Two-electron density-matrix bounds for FCS, (5e, 5o)

The model geometry is Cs, with these bond lengths in Å: C–F 1.29; C–S 1.58. Angle: S–C–F 132°. H is the Coulomb Hamiltonian of 5 electrons in the 5 natural orbitals of a ²A′ CASSCF/cc-pVDZ solution, with 13 inner orbitals (11 a′, 2 a″) kept full. This finite model is defined by its integrals in double precision, and its lower bounds say nothing about the continuum.

Orbitals (Cs labels; main atomic weights):
1 (a′): σ(C–F); F 2p 68%, C 2p 20%
2 (a″): π(C–S); S 3p 63%, C 2p 36%
3 (a′): on C; C 2p 58%, C 2s 23%
4 (a″): π*(C–S); C 2p 58%, S 3p 36%
5 (a′): σ*(C–F); C 2p 42%, F 2p 20%, non-valence 13%

The determinant Φ with occupations |22100⟩ and unpaired spins up lies at −534.7493 hartree. E is H's lowest doublet eigenvalue, in millihartree (mEh) from there, and −E will be called the correlation energy. How closely does each positivity condition bound E, and what does it forbid?

Energy bounds are rounded outwards (lower ones down, upper ones up). The gaps and percentages that follow come from the printed numbers, and are rounded down where marked ≥.

⟨H⟩ is linear in the one- and two-electron density matrices (the moments), so its minimum under conditions that every state obeys is a lower bound, here certified in interval arithmetic. The minimizing moments are called the optimum. With annihilators a, occupations n = a†a and their total N, ⟨B†B⟩ ≥ 0 for any linear combination B of monomials aa (D), a†a† (Q) or a†a (G). For aaa (T1) or a†aa (T2), the three-electron terms cancel in ⟨B†B + BB†⟩ ≥ 0. With S_z = S = 1/2, the sum rules are ⟨X(N↑ − 3)⟩ = ⟨X(N↓ − 2)⟩ = ⟨XS₊⟩ = 0 for X = 1 or a†a. They fix 3 ↑↑, 6 ↑↓ and 1 ↓↓ electron pairs, and 1, 6 and 3 hole pairs. The 249 distinct moments fill blocks of these sizes.
operators | A′ | A″
D, Q, ΔS_z = 0 | 13 | 12
D, Q, ΔS_z = ±1 | 4 | 6
G, ΔS_z = 0 | 26 | 24
G, ΔS_z = ±1 | 13 | 12
T1, ΔS_z = ±1/2 | 24 | 26
T1, ΔS_z = ±3/2 | 4 | 6
T2, ΔS_z = ±1/2 | 87 | 88
T2, ΔS_z = ±3/2 | 24 | 26

H couples Φ by V = 120 mEh to a function with occupations |20120⟩ that lies Δ = 573 above it, so those two alone reach about Δ/2 − √(V² + Δ²/4) = −24. Full CI (39 ²A′ functions) gives a state Ψ with the leading weights |22100⟩ 0.940, |20120⟩ 0.039, |21110⟩ 0.012, |02102⟩ 0.0071, |02201⟩ 0.00074, |11111⟩ 0.00059 and occupations 1.982, 1.910, 1.000, 0.090, 0.017. Ψ proves E ≤ −49.5335 and is numerically exact, so a lower bound's gap to that is its own slack. Among cheaper upper bounds, CISD (24 functions) gives −48.21 and CISDT (36 functions) gives −48.51, with excitations counted by orbital occupations.

In the ladder, Pauli caps each spin orbital at one electron. An eigenvalue is the least value of a condition's mean square over B with coefficients of norm 1, and the last column has those below −10⁻⁵ of the next two conditions, at each optimum.
conditions | E ≥ | gap | gap over −E | seconds | eigenvalues
D | −1505 | 1455.4665 | 2938% | 0.02 | Q −1.5, G −3.8
D+Pauli | −857 | 807.4665 | 1630% | 0.02 | Q −1.0, G −2.3
DQ | −73.6 | 24.0665 | 49% | 0.04 | G −0.12, T1 −0.054
DG | −51.384 | 1.8505 | 3.7% | 0.05 | Q −0.011, T1 −0.010
DQG | −50.791 | 1.2575 | 2.5% | 0.06 | T1 −0.0034, T2 −0.0053
DQG+T1 | −49.6101 | 0.0766 | 0.15% | 0.1 | T2 −0.00025
DQG+T2 | −49.5377 | 0.0042 | 0.0085% | 0.4 | –
DQG+T1+T2 | −49.5373 | 0.0038 | 0.0077% | 0.5 | –

D alone lets orbital 1 [σ(C–F)] hold 2.47 electrons, and Pauli closes 45% of the D gap.

The D+Pauli optimum violates Q, for example on orbital 1 [σ(C–F)]. For B = a†₁↑a†₁↓, B†B = (1−n₁↑)(1−n₁↓) = 1 − n₁↑ − n₁↓ + n₁↑n₁↓ has the mean 0.008 in Ψ, but −0.960 in that optimum. In all, Q closes 97% of the D+Pauli gap. Imposing this inequality alone gives E ≥ −460, or 51% of the gain from Q.

The DQ optimum violates G, for example on orbitals 1 [σ(C–F)], 2 [π(C–S)], 4 [π*(C–S)] and 5 [σ*(C–F)]. Take B₁ = a†₄↑a₂↑, B₂ = a†₂↓a₄↓ and B₃ = a†₁↑a₅↑.
rounded mean of | Ψ | DQ
B₁†B₁ = n₂↑(1−n₄↑) = n₂↑ − n₂↑n₄↑ | 0.951 | 0.955
B₂†B₂ = (1−n₂↓)n₄↓ = n₄↓ − n₂↓n₄↓ | 0.041 | 0.037
B₃†B₃ = (1−n₁↑)n₅↑ = n₅↑ − n₁↑n₅↑ | 0.008 | 0.016
B₁†B₂ = a†₂↑a₄↑a†₂↓a₄↓ = a†₂↑a†₂↓a₄↓a₄↑ | −0.192 | −0.199
B₁†B₃ = a†₂↑a₄↑a†₁↑a₅↑ = −a†₁↑a†₂↑a₅↑a₄↑ | −0.005 | −0.121
B₂†B₃ = a†₄↓a₂↓a†₁↑a₅↑ = −a†₁↑a†₄↓a₅↑a₂↓ | 0.001 | −0.002
For B = B₁ + 3B₂ + 3B₃, the last column gives ⟨B†B⟩ = 0.955 + 9×0.037 + 9×0.016 − 6×0.199 − 6×0.121 − 18×0.002 = −0.524, against 0.228 in Ψ. In all, G closes 95% of the DQ gap. Imposing this 3×3 block alone gives E ≥ −70.5, or 14% of the gain from G. All of G on these 4 orbitals gives E ≥ −54.01, or 86% of that gain.

The DG optimum violates Q, for example on orbitals 1 [σ(C–F)], 2 [π(C–S)] and 4 [π*(C–S)]. Take B₁ = a†₄↑a†₄↓, B₂ = a†₂↑a†₂↓ and B₃ = a†₁↑a†₁↓.
rounded mean of | Ψ | DG
B₁†B₁ = (1−n₄↑)(1−n₄↓) = 1 − n₄↑ − n₄↓ + n₄↑n₄↓ | 0.9487 | 0.9475
B₂†B₂ = (1−n₂↑)(1−n₂↓) = 1 − n₂↑ − n₂↓ + n₂↑n₂↓ | 0.0389 | 0.0388
B₃†B₃ = (1−n₁↑)(1−n₁↓) = 1 − n₁↑ − n₁↓ + n₁↑n₁↓ | 0.0082 | 0.0089
B₁†B₂ = a₄↓a₄↑a†₂↑a†₂↓ = a†₂↑a†₂↓a₄↓a₄↑ | −0.1921 | −0.1921
B₁†B₃ = a₄↓a₄↑a†₁↑a†₁↓ = a†₁↑a†₁↓a₄↓a₄↑ | −0.0045 | −0.0354
B₂†B₃ = a₂↓a₂↑a†₁↑a†₁↓ = a†₁↑a†₁↓a₂↓a₂↑ | 0.0011 | −0.0011
For B = B₁ + 4B₂ + 3B₃, the last column gives ⟨B†B⟩ = 0.9475 + 16×0.0388 + 9×0.0089 − 8×0.1921 − 6×0.0354 − 24×0.0011 = −0.1272, against 0.1075 in Ψ. In all, Q closes 32% of the DG gap. Imposing this 3×3 block alone gives E ≥ −51.308, or 13% of the gain from Q. All of Q on these 3 orbitals gives E ≥ −51.255, or 22% of that gain.

The DQG optimum violates T1, for example on orbitals 1 [σ(C–F)], 4 [π*(C–S)] and 5 [σ*(C–F)]. For B = a₅↑a₄↑a₁↓ (braces are anticommutators), {B†, B} = n₁↓n₄↑n₅↑ + (1−n₁↓)(1−n₄↑)(1−n₅↑) = 1 − n₁↓ − n₄↑ − n₅↑ + n₁↓n₄↑ + n₁↓n₅↑ + n₄↑n₅↑ has the mean 0.0001 in Ψ, but −0.0010 in that optimum. In all, T1 closes 94% of the DQG gap. Imposing this inequality alone gives E ≥ −50.782, or 0.8% of the gain from T1. All of T1 on these 3 orbitals gives E ≥ −50.672, or 10% of that gain.

The DQG optimum violates T2, for example on orbitals 1 [σ(C–F)], 2 [π(C–S)] and 5 [σ*(C–F)]. For B = a†₂↑a₅↑a₁↓, {B†, B} = n₁↓(1−n₂↑)n₅↑ + (1−n₁↓)n₂↑(1−n₅↑) = n₂↑ − n₁↓n₂↑ + n₁↓n₅↑ − n₂↑n₅↑ has the mean 0.0002 in Ψ, but −0.0010 in that optimum. In all, T2 closes 99.7% of the DQG gap. Imposing this inequality alone gives E ≥ −50.779, or 1.0% of the gain from T2. All of T2 on these 3 orbitals gives E ≥ −50.727, or 5.1% of that gain.

T2 closes 95% of the DQG+T1 gap. Its eigenvalue −0.00025 at that optimum belongs to B = 0.54 n₅↑a₁↑ + 0.42 n₅↓a₁↑ − 0.28 a†₁↓a₅↓a₁↑ − 0.27 n₁↓a₁↑ + 0.22 n₃↑a₁↑ + …

The optima's moments, here and above, are uncertified. In this selection, n with no arrow counts both spins, and S is an orbital's spin.
rounded mean of | Ψ | DQG+T1+T2 | DQG+T1 | DQG | DQ
n₁ | 1.982 | 1.982 | 1.982 | 1.981 | 1.967
n₂ | 1.910 | 1.910 | 1.910 | 1.909 | 1.918
n₃ | 1.000 | 1.000 | 1.000 | 0.999 | 1.002
n₄ | 0.090 | 0.090 | 0.091 | 0.093 | 0.082
n₅ | 0.017 | 0.017 | 0.017 | 0.018 | 0.031
a†₄↑a†₄↓a₂↓a₂↑ | −0.192 | −0.192 | −0.192 | −0.193 | −0.199
a†₅↑a†₅↓a₁↓a₁↑ | −0.086 | −0.086 | −0.086 | −0.087 | −0.144
a†₄↑a†₄↓a₁↓a₁↑ | −0.004 | −0.004 | −0.005 | −0.020 | −0.009
S₂·S₃ | −0.006 | −0.006 | −0.006 | −0.006 | −0.006
S₃·S₄ | −0.006 | −0.006 | −0.006 | −0.006 | −0.003

So −49.5373 ≤ E ≤ −49.5335. CISD provably holds at least 48.21/50.791 ≥ 94.9% of the correlation energy by DQG, and 48.21/49.5373 ≥ 97.3% by DQG+T1+T2.